Replacing the long-range repulsion in a 12-dot piece of the triangular lattice by a short-range lower bound

The dots, with one orbital each, lie on a triangular grid:

 1   2       3   4
   5   6   7       8
         9  10  11
              12

The 17 nearest-neighbour bonds are 1–2, 3–4, 5–6–7, 9–10–11–12, 1–5, 2–5, 2–6, 3–7, 4–8, 6–9, 7–9, 7–10, 8–11 and 10–12. The Hamiltonian is H = −t Σ hᵢⱼ + U Σ nᵢ↑nᵢ↓ + Σ Vᵢⱼnᵢnⱼ, where hᵢⱼ = Σσ (c†ᵢσ cⱼσ + h.c.) hops along a bond. Here t = 1 and U = 6, so energies are in units of t. The last sum has each pair of dots once. At r spacings apart, Vᵢⱼ is 3/r rounded to 0.01.

E₀ is the lowest energy of this finite extended Hubbard model with four electrons. How much of the repulsion can a short-range model keep, while staying below it as an operator?

Bounds are rounded outwards (lower ones down, upper ones up), and the uniform repulsion W is rounded down. Errors come from the printed numbers.

Up to one-body terms the repulsion is ½Σᵢⱼ Vᵢⱼnᵢnⱼ, with Vᵢᵢ = U. Some of its rows are:
dot 1: 6.00, 3.00, 1.00, 0.75, 3.00, 1.73, 1.13, 0.65, 1.13, 0.87, 0.69, 0.69
dot 2: 3.00, 6.00, 1.50, 1.00, 3.00, 3.00, 1.73, 0.83, 1.50, 1.13, 0.87, 0.83
dot 3: 1.00, 1.50, 6.00, 3.00, 1.13, 1.73, 3.00, 1.73, 1.50, 1.73, 1.50, 1.13
dot 4: 0.75, 1.00, 3.00, 6.00, 0.83, 1.13, 1.73, 3.00, 1.13, 1.50, 1.73, 1.13
dot 5: 3.00, 3.00, 1.13, 0.83, 6.00, 3.00, 1.50, 0.75, 1.73, 1.13, 0.83, 0.87
dot 6: 1.73, 3.00, 1.73, 1.13, 3.00, 6.00, 3.00, 1.00, 3.00, 1.73, 1.13, 1.13

Put xᵢ = nᵢ − ρᵢ, with ρ = (0.46, 0.39, 0.14, 0.43, 0.42, 0.37, 0.21, 0.36, 0.22, 0.29, 0.34, 0.37) rounded from the density of H's numerical ground state, so that Σxᵢ = 0; all eigenvalues below are on such neutral vectors. If V − W is positive semidefinite on them, dropping ½x·(V − W)x can only lower the energy. This is Onsager's argument, and it leaves the repulsion W and a one-body potential. The simpler model's ground state, tried in the full H, also gives an upper bound. A uniform on-site W can be as large as V's least eigenvalue, 1.772, whose charge pattern is (0.16, −0.20, 0.27, −0.20, −0.19, 0.49, −0.46, 0.20, −0.20, 0.44, −0.23, −0.06). With W = 1.77, the dropped term's mean in H's numerical ground state is spread over V's eigenvectors as follows.

eigenvalue v | ⟨x²⟩ along it | ½(v − 1.77)⟨x²⟩
1.772 | 0.3055 | 0.0003
2.130 | 0.3614 | 0.065
2.331 | 0.2567 | 0.072
2.512 | 0.3357 | 0.125
2.894 | 0.3420 | 0.192
3.255 | 0.3190 | 0.237
3.456 | 0.3067 | 0.259
4.175 | 0.2299 | 0.276
6.602 | 0.1506 | 0.364
7.333 | 0.1076 | 0.299
10.744 | 0.0606 | 0.272

A small semidefinite program then chooses, for each of three ranges, a W that is positive semidefinite on neutral vectors and makes that mean nearly least, and V − W ⪰ 0 is checked exactly after rounding. The longest-ranged W is not shown. The table has each entry where some W isn't 0.

dot or pair | V | W on-site | W up to one bond
1 | 6.00 | 2.14 | 4.60
2 | 6.00 | 2.80 | 4.33
3 | 6.00 | 1.33 | 3.81
4 | 6.00 | 2.47 | 4.02
5 | 6.00 | 2.94 | 4.48
6 | 6.00 | 0.64 | 3.31
7 | 6.00 | 1.81 | 3.26
8 | 6.00 | 1.93 | 3.79
9 | 6.00 | 2.70 | 3.17
10 | 6.00 | 1.67 | 3.81
11 | 6.00 | 1.52 | 4.10
12 | 6.00 | 3.39 | 4.06
1–2 | 3.00 | 0 | 1.64
1–5 | 3.00 | 0 | 1.74
2–5 | 3.00 | 0 | 1.61
2–6 | 3.00 | 0 | 1.07
3–4 | 3.00 | 0 | 1.27
3–7 | 3.00 | 0 | 0.89
4–8 | 3.00 | 0 | 1.11
5–6 | 3.00 | 0 | 1.06
6–7 | 3.00 | 0 | 0.88
6–9 | 3.00 | 0 | 0.76
7–9 | 3.00 | 0 | 0.63
7–10 | 3.00 | 0 | 0.97
8–11 | 3.00 | 0 | 1.13
9–10 | 3.00 | 0 | 0.98
10–11 | 3.00 | 0 | 1.20
10–12 | 3.00 | 0 | 1.25
11–12 | 3.00 | 0 | 1.36

Each interacting model's energy is certified by Cholesky factorization in every spin sector, in about 2.2 s. The best determinant found, which breaks spin symmetry with |n↑ − n↓| up to 0.52, gives −0.576, which is 0.377 above the last row's upper bound. Errors are measured from that bound, as shares of this correlation energy.

W | largest eigenvalue of V − W | dropped term's mean in H's state | Σ⟨nᵢ↑nᵢ↓⟩ in the simpler model | E₀ ≥ | E₀ ≤ | lower bound's error
none (Hartree) | 10.74 | 4.618 | 0.36 | −6.271 | 0.192 | 1411%
uniform on-site | 8.97 | 2.161 | 0.21 | −3.423 | −0.511 | 655%
on-site | 8.58 | 1.626 | 0.19 | −2.894 | −0.498 | 515%
up to one bond | 3.59 | 0.489 | 0.12 | −1.468 | −0.923 | 137%
up to two bonds | 1.55 | 0.171 | 0.11 | −1.131 | −0.946 | 47%
all of V | 0.00 | 0.000 | 0.11 | −0.954 | −0.953 | –

Cutting V off in the fluctuations x, while keeping the one-body potential, isn't safe. Taking U alone or U and the bonds' Vᵢⱼ as W leaves least eigenvalues of −4.23 and −4.63 in V − W, and gives energies of about 2.565 and −0.693, both above E₀.